Ground state of 15 particles with the logarithmic repulsion −ln r on a spherical cap

15 identical classical particles lie on the part z ≥ −1/2 of the sphere ρ² + z² = 1 (ρ is the distance from the z axis). Each of the 105 pairs adds v = −ln r, with r the straight-line distance. Enclose the lowest energy E₀ over all configurations.

Bounds, including the cost of any other n, are rounded outwards (lower ones down, upper ones up). Gaps come from the printed bounds, and shares of the gap are rounded so that they add up.

The tangent in r² at r = 1.46 gives v ≥ 0.12156 − 0.23457r² (rounded outwards). All points lie in a ball of squared radius 1, so Σ_pairs r² ≤ 225, and E₀ ≥ −40.02. A regular 15-gon at ρ = 1 has the distances 0.416, 0.813, 1.176, 1.486, 1.732, 1.902, 1.989. Unrounded, they give v = 0.877, 0.206, −0.162, −0.396, −0.549, −0.643, −0.688, so E₀ ≤ −20.3.

The best of 600 numerical descents (point group Cs), with its particles grouped by place on the meridian, and with distances and energies from the unrounded positions:
particles | ρ | z | azimuths φ (°) | nearest r | Σv within
2 | 0.402 | 0.916 | 141 319 | 0.804 | 0.21843
6 | 0.89 to 0.95 | 0.3 to 0.46 | 50 108 173 230 287 352 | 0.84 to 0.9 | −4.34027
7 | 0.866 | −0.5 | 0 50 100 152 205 255 308 | 0.73 to 0.76 | −3.78479
Pairs between rows add −1.27182 (1 with 2), −7.39062 (1 with 3), −14.96505 (2 with 3). The total, verified and rounded up, gives E₀ ≤ −31.5341.

Let K(x, x′) = Σ_m K_m(s, s′) cos m(φ − φ′), s being the place on the meridian. If each K_m is a positive semidefinite form in a few functions of s, then Σ_ij K, with i = j included, is a sum of squares. Subtracting it and sharing the one-body terms among the pairs gives E₀ ≥ 105 min [v − 2K(x, x′) + W(x) + W(x′)] with W = −K(x, x)/14. With functions adapted to the trial configuration above, a semidefinite program picks K at sampled positions, and the minimum is then bounded rigorously on small cells that cover all positions. Its dual, the relaxed optimum, is a pair distribution that no configuration need have. The table gives its (uncertified) particle count and mean z in zones cut midway between the rows above. Gaps are relative to 15a|v′(a)| = 15.0, with a = 0.804 the median nearest distance.
functions for m = 0, 1, … | relaxed optimum | lower bound | gap | seconds
3 2 1 | 1.13 at 0.99, 4.55 at 0.59, 9.32 at −0.41 | −35.38 | 26% | 5.6
5 3 2 1 1 | 0.88 at 0.87, 6.21 at 0.51, 7.91 at −0.48 | −32.77 | 8.2% | 4.8
6 4 4 3 2 2 1 | 1.41 at 0.94, 6.44 at 0.41, 7.15 at −0.5 | −31.653 | 0.79% | 5.7
8 7 6 5 5 4 3 2 1 | 2 at 0.91, 6.04 at 0.36, 6.96 at −0.5 | −31.5485 | 0.096% | 9.8
11 9 8 8 7 6 6 5 4 4 3 2 1 | 2 at 0.91, 6.05 at 0.36, 6.95 at −0.5 | −31.5446 | 0.070% | 15

A harmonic costs nothing on a thin ring where its own sum vanishes. On the trial's largest row, the unrounded angles give Σ_ij cos m(φ − φ′) = 0.01, 0.01, 0.01, 0.02, 0.07, 0.2, 48.1, 0.32, 0.27, 0.08, 0.16, 0.32 for m = 1 to 12. Of the best kernel's gap of 0.0105 (with shares from unrounded values), 54% is the trial's Σ_ij K, led by m = 6 (19%), m = 7 (12%), m = 4 (6%) and m = 1 (5%). Passing from sampled positions to whole cells loses 33%, and the rest is pairs above the minimum.

The number n of particles with z > cos(13π/24) ≈ −0.131 is 8 in the trial and 8.05 in the best kernel's relaxed optimum. Once n is fixed, pairs with two, one or no particles there can have separate minima. For n = 8 a new kernel gives 28 × (−0.3033167) + 56 × (−0.2994827) + 21 × (−0.2990086) ≥ −31.5431. One more kernel is made for n = 0 to 7 together and one for n = 9 to 15 together (37 s in all), and each n takes the best bound from any kernel, the earlier ones included:
n | E, at least
0 to 5 | −31.1935
6 | −31.3111
7 | −31.4415
8 | −31.5431
9 | −31.4299
10 | −31.2610
11 to 15 | −31.1018
Every ground state thus has n = 8, and any other n costs at least 0.092 more. In all, −31.5431 ≤ E₀ ≤ −31.5341, a gap of 0.060% against the tangent's 57%.